Quantum Max Cut on a graph with 12 vertices and 18 edges

On 12 qubits, hᵢⱼ = (1 − SWAPᵢⱼ)/2 projects on a singlet. Bound the top eigenvalue λ of Σ hᵢⱼ over the 18 edges 1–2, 1–3, 2–3, 2–7, 2–8, 3–4, 3–11, 4–5, 5–6, 5–7, 5–12, 6–7, 7–8, 8–9, 8–10, 9–10, 10–11, 10–12.

Bounds are rounded outwards (lower ones down, upper ones up). Percentages come from the printed bounds, and the share of λ that the matching achieves is rounded down.

Any state's score bounds λ from below. A maximum cut, {1,4,6,7,8,9,11,12} | {2,3,5,10}, misses 2–3, 6–7, 7–8, 8–9, and scores 14/2 as a product state. Singlets on the matching 1–2, 3–11, 4–5, 6–7, 8–9, 10–12 leave 1/4 on the other edges, and score 6 + 12/4 = 9.

From above, a star of d edges has Σh ≤ (d+1)/2, so the positive parts of 2⟨h⟩ − 1 form a fractional matching. Its dual, yᵢ + yⱼ ≥ 1 with y = 1 on {2,3,5,7,8,10} (0 elsewhere), gives λ ≤ (18 + 6)/2 = 12.

Squares of Hermitian operators are nonnegative, and expand by h² = h and {hᵢⱼ, hᵢₖ} = (hᵢⱼ + hᵢₖ − hⱼₖ)/2. Images are under the 6 symmetries generated by (4 11)(5 10)(6 9)(7 8) and (1 6)(2 7)(3 5)(11 12).
  (3 − 2(h₃,₄ + h₃,₁₁))² = 9 − 6(h₃,₄ + h₃,₁₁) − 2h₄,₁₁, weight 1, 3 images
  (3 − 2(h₁,₂ + h₁,₃ + h₂,₃))² = 9 − 6(h₁,₂ + h₁,₃ + h₂,₃), weight 1, 3 images
  (3 − 2(h₂,₇ + h₂,₈ + h₇,₈))² = 9 − 6(h₂,₇ + h₂,₈ + h₇,₈), weight 1
The weighted sum is ≥ 0, with constant 3×9 + 3×9 + 9 = 63. Dropping non-edges, each coefficient of −h should reach 6:
  1–2, 6–7, 8–9: 6
  1–3, 5–6, 9–10: 6
  2–3, 5–7, 8–10: 6
  2–7, 2–8, 7–8: 6
  3–4, 3–11, 4–5, 5–12, 10–11, 10–12: 6
So λ ≤ 63/6 = 10.5.

Diagonalization certifies 9.82550 ≤ λ ≤ 9.82551. Measured from the lower end, the stars are 22% off and these squares 6.9%. At level k of a hierarchy, a semidefinite program finds the best sum of squares of degree-k polynomials in Paulis or swaps:
  Pauli level 1 (16 moments): λ ≤ 13.3756, 36% off
  swap level 1 (286 moments): λ ≤ 10.0803, 2.6% off
  Pauli level 2 (286 moments, 0.2 s): λ ≤ 9.8912, 0.67% off
  swap level 1 plus products of two edges (1063 moments, 2 s): λ ≤ 9.82598, 0.0049% off

Uncertified ⟨h⟩ at swap level 1 (in brackets, the top eigenstate), for one edge of each symmetry class: 0.81 (0.92) on 1–2, 0.42 (0.27) on 1–3, 0.27 (0.25) on 2–3, 0.48 (0.41) on 2–7, 0.70 (0.71) on 3–4.

Total spin 6 scores 0. For each lower total spin S, the top eigenvalue, and its bound from swap level 1 with ⟨hS²⟩ = S(S+1)⟨h⟩ imposed:
  S = 5, irrep [11,1], dimension 12 − 1 = 11: x/2 ≈ 2.860, where x⁴ − 13x³ + 56x² − 90x + 45 = 0; bound 3.047
  S = 4, irrep [10,2], dimension 66 − 12 = 54: 5.501; bound 5.834
  S = 3, irrep [9,3], dimension 220 − 66 = 154: 7.787; bound 8.062
  S = 2, irrep [8,4], dimension 495 − 220 = 275: 9.039; bound 9.458
  S = 1, irrep [7,5], dimension 792 − 495 = 297: 9.556; bound 10.001
  S = 0, irrep [6,6], dimension 924 − 792 = 132: 9.826; bound 9.959
Only S = 0 and 1 have bounds reaching λ.

By the printed squares alone, the matching achieves 9/10.5 ≥ 85.7% of λ.